Critical couplings of the Pöschl–Teller well in two dimensions, from Birman–Schwinger traces

In the continuum in two dimensions, H = −∇² − g v(r) (ħ = 1, mass ½), with v(r) = sech²(r). Bound states with |m| = 1 appear at couplings g₁ < g₂ < …. Bound the first two from the sums Tₙ = Σⱼ gⱼ⁻ⁿ, then repeat for |m| = 2 and for |m| = 3.

Bounds are rounded outwards (lower ones down, upper ones up). Percentages come from the printed numbers.

At zero energy the radial function is r f, with f″ + 3f′/r = −g v f and f(0) = 1. It decays when the Jost function D(g) = f(∞) vanishes. Expanding f = Σ(−g)ⁿfₙ gives f₀ = 1 and fₙ₊₁(r) = ∫₀^r s v(s) [1 − (s/r)²] fₙ(s) ds/2, and these nested integrals were enclosed with piecewise Taylor polynomials in 0.3 s. With D = Σ(−g)ⁿdₙ:

d₁ = ∫ r v dr/2 ≈ 0.3465736
d₂ ≈ 0.03884584, d₃ ≈ 0.002139890, d₄ ≈ 0.00006993671, d₅ ≈ 1.511693×10⁻⁶, d₆ ≈ 2.320065×10⁻⁸

Decimals are shown rounded, and later steps use unrounded values. D is the determinant Π(1 − g/gⱼ) of a positive kernel, so T₁ = d₁, T₂ = d₁T₁ − 2d₂, and so on by Newton's identities:

T₂ ≈ 0.12011325 − 0.07769169 ≈ 0.04242156
T₃ ≈ 0.01470219 − 0.01346294 + 0.006419670 ≈ 0.007658920
T₄ ≈ 0.002654379 − 0.001647901 + 0.000741629 − 0.000279747 ≈ 0.001468360
T₅ ≈ 0.0002854755, T₆ ≈ 0.00005570569

Positivity means Tₙ^(−1/n) < g₁ < Tₙ₋₁/Tₙ. By Bonferroni's inequalities, the first zero of D cut off at order n is a lower bound for odd n and an upper one for even n. A validated node count gives 5.117490 < g₁ < 5.117491, and brackets give each printed bound's relative error, from the middle of that interval.

n | Tₙ^(−1/n) | Tₙ₋₁/Tₙ | zero at order n
1 | 2.88 (44%) | none | 2.88 (44%)
2 | 4.85 (5.2%) | 8.17 (60%) | none
3 | 5.073 (0.87%) | 5.54 (8.3%) | 4.75 (7.2%)
4 | 5.1084 (0.18%) | 5.216 (1.9%) | 5.181 (1.2%)
5 | 5.1154 (0.041%) | 5.144 (0.52%) | 5.1128 (0.092%)
6 | 5.11701 (0.0094%) | 5.1248 (0.14%) | 5.11777 (0.0055%)

Four traces also define a 2×2 Ritz problem, (T₁ − gT₂)(T₃ − gT₄) = (T₂ − gT₃)², or g² − 50.67115g + 235.4086 = 0. Its roots G₁ ≈ 5.17416 and G₂ ≈ 45.497 give g₁ ≤ 5.175, 1.7 times closer than T₃/T₄, and g₂ ≤ 45.5. Taking G₂⁻⁴ ≈ 2.33×10⁻⁷ out of T₄ raises that trace's bound from 5.10848 to g₁ ≥ 5.10868, which removes 2.2% of its error. Taking G₁⁻² ≈ 0.037353 out of T₂ gives g₂ ≥ 14.0, which is 22% below the node count's g₂ ≈ 17.874.

For |m| = 2, the kernel is [1 − (s/r)⁴]/4:
d₁ = ∫ r v dr/4 ≈ 0.1732868
d₂ ≈ 0.01197844, d₃ ≈ 0.0004570847, d₄ ≈ 0.00001113360
T₂ ≈ 0.0300283134 − 0.0239568728 ≈ 0.006071441
T₃ ≈ 0.00105210048 − 0.00207570485 + 0.00137125403 ≈ 0.0003476497
T₄ ≈ 0.000060243096 − 0.000072726365 + 0.000079206739 − 0.000044534408 ≈ 0.00002218906
Then g² − 125.1390g + 1687.007 = 0, so 14.57 ≤ g₁ ≤ 15.37 and, from T₃, 24.0 ≤ g₂ ≤ 109.8.

For |m| = 3, the kernel is [1 − (s/r)⁶]/6:
d₁ = ∫ r v dr/6 ≈ 0.1155245
d₂ ≈ 0.005740588, d₃ ≈ 0.0001662671, d₄ ≈ 3.200954×10⁻⁶
T₂ ≈ 0.013345917 − 0.011481176 ≈ 0.001864741
T₃ ≈ 0.00021542336 − 0.00066317872 + 0.00049880126 ≈ 0.00005104590
T₄ ≈ 5.897054×10⁻⁶ − 0.000010704711 + 0.000019207927 − 0.000012803817 ≈ 1.596453×10⁻⁶
Then g² − 240.3585g + 6517.309 = 0, so 28.13 ≤ g₁ ≤ 31.2 and, from T₃, 38.1 ≤ g₂ ≤ 210.

In these two cases node counts give g₁ ≈ 14.730 and 28.871, and g₂ ≈ 32.971 and 52.582, so g₂/g₁ goes from 3.49 to 2.24 and 1.82. Bargmann's 1/T₁ now falls short of g₁ by 61% and 70%, and T₂^(−1/2) by 13% and 20%. These intervals don't order the second |m| = 1 level and the first |m| = 3 level, which the node count puts at g ≈ 17.874 and 28.871.